Borromean windows of AABC and its parts, in hollow wells

Particles move in the three-dimensional continuum at zero total momentum, with H = Σkᵢpᵢ² + gΣxᵢⱼ v(rᵢⱼ), p = −i∇ and v(r) = −r² exp(−r). Here k = ħ²/2m is 1 for A, 1 for B and 1/5 for C, and x is 0 for AA, 1 for AB, 0.42 for AC and 0.6 for BC. Like particles are bosons. For AAB, AAC, ABC and AABC, numbered as written, bound the critical g above which H has negative spectrum. Which can be bound while none of their parts is?

Bounds are rounded outwards (lower ones down, upper ones up), which can only narrow a proved window. The table's ratios come from the printed bounds, and are also rounded outwards.

Counting nodes at zero energy shows that p² + gv first binds at g₀ ∈ [0.21685, 0.21686]. So a pair binds at g₀(kᵢ + kⱼ)/x, which is in [0.4337, 0.4338] for AB, [0.6195, 0.6196] for AC and [0.4337, 0.4338] for BC.
If the kinetic energy T is at least Σaᵢⱼpᵢⱼ², with each pᵢⱼ conjugate to rᵢⱼ, then H ≥ 0 for g ≤ g₀ min(a/x). The naive shares (kᵢ + kⱼ)/(number of bodies − 1) drop each pair's overall motion, and Hall and Post's (kᵢ + kⱼ)(mᵢ + mⱼ)/Σm do not. Better still, take a simplex with squared edges Dᵢⱼ, put (Dⱼₗ − Dᵢₗ)/2Dᵢⱼ of each spectator's pₗ into pᵢⱼ, match T whenever pᵢ = −pⱼ and the rest vanish, and tune D until a is nearly proportional to x. Shares and their equations are exact rationals, used unrounded, and decimals of a/x are rounded down. In the other direction, a trial state has negative energy above g = ⟨T⟩/⟨−Σxv⟩.

AAB. For AB, the naive a/x = 1 gives 0.2168, and Hall and Post's 4/3 gives 0.2891. Edges D₁₂ = 38 and D₁₃ = 26 give p₁₂ = (p₁ − p₂)/2 and p₁₃ = (p₁ − p₃)/2 − (3/13)p₂. Matching needs
a₁₂ + (361/338) a₁₃ = 2
(1/4) a₁₂ + (725/676) a₁₃ = 2
so T = (4/363) p₁₂² + (676/363) (p₁₃² + p₂₃²). Now a/x ≥ 1.862, and nothing binds up to 0.4037. A Gaussian with ⟨r²⟩ ≈ (82.1, 56.1) has ⟨T⟩ ≤ 0.1498 and ⟨Σxv⟩ ≤ −0.2545, so its energy is negative from g = 0.5887.

AAC. For AC, the naive a/x = 10/7 gives 0.3097, and Hall and Post's 120/49 gives 0.5310. Edges D₁₂ = 64 and D₁₃ = 35 give p₁₂ = (p₁ − p₂)/2 and p₁₃ = (p₁ − p₃)/2 − (29/70)p₂. Matching needs
a₁₂ + (2048/1225) a₁₃ = 2
(1/4) a₁₂ + (1234/1225) a₁₃ = 6/5
so T = (26/1805) p₁₂² + (1715/1444) (p₁₃² + p₂₃²). Now a/x ≥ 2.827, and nothing binds up to 0.6130. A Gaussian with ⟨r²⟩ ≈ (103, 56.1) has ⟨T⟩ ≤ 0.09566 and ⟨Σxv⟩ ≤ −0.1069, so its energy is negative from g = 0.8949.

ABC. For AB, AC and BC, the naive a/x = (1, 10/7, 1) gives 0.2168, and Hall and Post's (4/7, 120/49, 12/7) gives only 0.1239. Edges D₁₂ = 63, D₁₃ = 54 and D₂₃ = 46 give p₁₂ = (p₁ − p₂)/2 − (4/63)p₃, p₁₃ = (p₁ − p₃)/2 − (17/108)p₂ and p₂₃ = (p₂ − p₃)/2 − (9/92)p₁. Matching needs
a₁₂ + 0.4322 a₁₃ + 0.3574 a₂₃ ≈ 2
0.3175 a₁₂ + a₁₃ + 0.1617 a₂₃ ≈ 1.2
0.1905 a₁₂ + 0.1174 a₁₃ + a₂₃ ≈ 1.2
so T ≈ 1.432 p₁₂² + 0.6069 p₁₃² + 0.8560 p₂₃². Now a/x ≥ (1.431, 1.445, 1.426), and nothing binds up to 0.3092. A Gaussian with ⟨r²⟩ ≈ (63.1, 55.4, 48.8) has ⟨T⟩ ≤ 0.1153 and ⟨Σxv⟩ ≤ −0.2542, so its energy is negative from g = 0.4536.

AABC. For AB, AC and BC, the naive a/x = (2/3, 20/21, 2/3) gives 0.1445, and Hall and Post's (1/2, 15/7, 3/2) gives only 0.1084. Edges D₁₂ = 132, D₁₃ = 94, D₁₄ = 81 and D₃₄ = 56 give p₁₂ = (p₁ − p₂)/2, p₁₃ = (p₁ − p₃)/2 − (19/94)p₂ − (25/188)p₄, p₁₄ = (p₁ − p₄)/2 − (17/54)p₂ − (19/81)p₃ and p₃₄ = (p₃ − p₄)/2 − (13/112)(p₁ + p₂). Matching needs
a₁₂ + 0.9860 a₁₃ + 1.3278 a₁₄ ≈ 2
(1/4) a₁₂ + 1.0887 a₁₃ + 0.5460 a₁₄ + 0.3795 a₃₄ ≈ 2
(1/4) a₁₂ + 0.4054 a₁₃ + 1.0343 a₁₄ + 0.1474 a₃₄ ≈ 1.2
0.2694 a₁₃ + 0.1409 a₁₄ + a₃₄ ≈ 1.2
so T ≈ 0.005493 p₁₂² + 1.294 (p₁₃² + p₂₃²) + 0.5411 (p₁₄² + p₂₄²) + 0.7751 p₃₄². Now a/x ≥ (1.294, 1.288, 1.291), and nothing binds up to 0.2793. A Gaussian with ⟨r²⟩ ≈ (89.6, 64.5, 56.4, 42.0) has ⟨T⟩ ≤ 0.1755 and ⟨Σxv⟩ ≤ −0.4274, so its energy is negative from g = 0.4107.

Sums of correlated Gaussians (their number and time in brackets) give upper bounds. A cluster also has negative spectrum once any part of it does, which gives the better upper bound 0.6196 for AAC (from AC). The last column is the critical g relative to the g at which one of the cluster's pairs first binds, so it is at most 1.
cluster | critical g ≥ | ≤, small basis | ≤, large basis | ratio
AAB | 0.4037 | 0.4349 (8, 0.09 s) | 0.4306 (32, 0.8 s) | [0.930, 0.993]
AAC | 0.6130 | 0.6208 (8, 0.08 s) | 0.6204 (32, 1 s) | [0.989, 1.000]
ABC | 0.3092 | 0.3731 (8, 0.09 s) | 0.3692 (32, 0.8 s) | [0.712, 0.852]
AABC | 0.2793 | 0.3457 (10, 0.2 s) | 0.3435 (48, 5.3 s) | [0.643, 0.793]
AAB is bound with no bound part for 0.4306 < g ≤ 0.4337. For AAC no window below the pair's 0.6195 is proved. ABC is bound with no bound part for 0.3692 < g ≤ 0.4337. AABC has negative spectrum before any pair does, but ABC is only excluded up to 0.3092, so which of them binds first is undecided.